A characteristic polynomial for the three-state quantum Potts model on an open chain of three sites

The bonds ⟨ij⟩ are 1–2, 2–3. Each site has one of three colours. A bond with equal colours has energy J, and each change of one site's colour has amplitude −h. Enclose the lowest eigenvalue E₀ for
  (a) J = 6; h = 1
  (b) J = −3; h = 2
  (c) J = 6; h = 1 on site 2 and 2 elsewhere

Bounds are rounded outwards (lower ones down, upper ones up). Percentages come from the rounded numbers as printed.

(a) No off-diagonal element is positive, so by Perron–Frobenius some ground state is nonnegative and has every symmetry. Up to the site permutation (1 3), and renaming the colours, the amplitudes (with their weights) are ψ₁ on AAA (3), ψ₂ on AAB (12), ψ₃ on ABA (6), ψ₄ on ABC (6). The weight w counts the configurations that share an amplitude. H is symmetric for the squared norm Σ wψ², and ⟨H⟩ = Σ wψ(Hψ)/Σ wψ². On the amplitudes, H acts as
  (Hψ)₁ = 12ψ₁ − 4ψ₂ − 2ψ₃
  (Hψ)₂ = −ψ₁ + 4ψ₂ − ψ₃ − 2ψ₄
  (Hψ)₃ = −ψ₁ − 2ψ₂ − ψ₃ − 2ψ₄
  (Hψ)₄ = −4ψ₂ − 2ψ₃
The sums of the principal minors, size by size, are 12 + 4 − 1 = 15; 44 − 14 − 6 − 8 − 4 = 12; −84 − 96 − 48 − 24 = −252; −288. So q(x) = det(x − H) = x⁴ − 15x³ + 12x² + 252x − 288.

Expand about a whole number just below the spectrum: q(−4 + u) = u⁴ − 31u³ + 288u² − 820u + 112. The roots u are real because H is Hermitian, and positive because the signs alternate. With cₖ the coefficient of uᵏ, Σ 1/u = −c₁/c₀ and Σ 1/u² = (c₁² − 2c₀c₂)/c₀², and each sum exceeds the term of the lowest root. Σ 1/u = 205/28 gives E₀ ≥ −3.8635 (Newton's step), and Σ 1/u² = (820² − 2·112·288)/112² gives E₀ ≥ −4 + 112/√607888 ≥ −3.8564. The quotient of the sums is a weighted mean of the roots, so E₀ ≤ −4 + 820·112/607888 ≤ −3.8489. The trial state ψ = (2, 3, 8, 7) has Hψ = (−4, −12, −30, −28) and ⟨H⟩ = (−24 − 432 − 1440 − 1176)/(12 + 108 + 384 + 294) = −512/133 ≤ −3.8496.

Hence −3.8564 ≤ E₀ ≤ −3.8496, a gap of 0.18% of the trial energy's depth below the best unsymmetrized configuration (at 0). Numerically (uncertified) E₀ ≈ −3.85627, so the upper bound has 98% of the slack.

(b) Now
  (Hψ)₁ = −6ψ₁ − 8ψ₂ − 4ψ₃
  (Hψ)₂ = −2ψ₁ − 7ψ₂ − 2ψ₃ − 4ψ₄
  (Hψ)₃ = −2ψ₁ − 4ψ₂ − 2ψ₃ − 4ψ₄
  (Hψ)₄ = −8ψ₂ − 4ψ₃
The minors add to −6 − 7 − 2 = −15; 26 + 4 + 6 − 32 − 16 = −12; −12 + 192 + 96 + 48 = 324; −288. So q(x) = x⁴ + 15x³ − 12x² − 324x − 288.

Now q(−15 + u) = u⁴ − 45u³ + 663u² − 3339u + 1872. Σ 1/u = 371/208 gives E₀ ≥ −14.4394, and Σ 1/u² = (3339² − 2·1872·663)/1872² gives E₀ ≥ −15 + 1872/√8666649 ≥ −14.3642. Their quotient gives E₀ ≤ −15 + 3339·1872/8666649 ≤ −14.2787. The trial state ψ = (7, 5, 4, 4) has Hψ = (−98, −73, −58, −56) and ⟨H⟩ = (−2058 − 4380 − 1392 − 1344)/(147 + 300 + 96 + 96) = −3058/213 ≤ −14.3568.

Hence −14.3642 ≤ E₀ ≤ −14.3568, a gap of 0.089% of the trial energy's depth below the best unsymmetrized configuration (at −6). Numerically E₀ ≈ −14.36197, so the upper bound has 70% of the slack.

(c) Now
  (Hψ)₁ = 12ψ₁ − 8ψ₂ − 2ψ₃
  (Hψ)₂ = −2ψ₁ + 3ψ₂ − 2ψ₃ − 3ψ₄
  (Hψ)₃ = −ψ₁ − 4ψ₂ − ψ₃ − 4ψ₄
  (Hψ)₄ = −6ψ₂ − 4ψ₃
The minors add to 12 + 3 − 1 = 14; 20 − 14 − 11 − 18 − 16 = −39; −154 − 216 − 192 − 126 = −688; −1412. So q(x) = x⁴ − 14x³ − 39x² + 688x − 1412.

Now q(−8 + u) = u⁴ − 46u³ + 681u² − 3424u + 1852. Σ 1/u = 856/463 gives E₀ ≥ −7.4592, and Σ 1/u² = (3424² − 2·1852·681)/1852² gives E₀ ≥ −8 + 1852/√9201352 ≥ −7.3895. Their quotient gives E₀ ≤ −8 + 3424·1852/9201352 ≤ −7.3108. The trial state ψ = (3, 5, 9, 9) has Hψ = (−22, −36, −68, −66) and ⟨H⟩ = (−198 − 2160 − 3672 − 3564)/(27 + 300 + 486 + 486) = −3198/433 ≤ −7.3856.

Hence −7.3895 ≤ E₀ ≤ −7.3856, a gap of 0.053% of the trial energy's depth below the best unsymmetrized configuration (at 0). Numerically E₀ ≈ −7.38756, so the upper bound has 50% of the slack.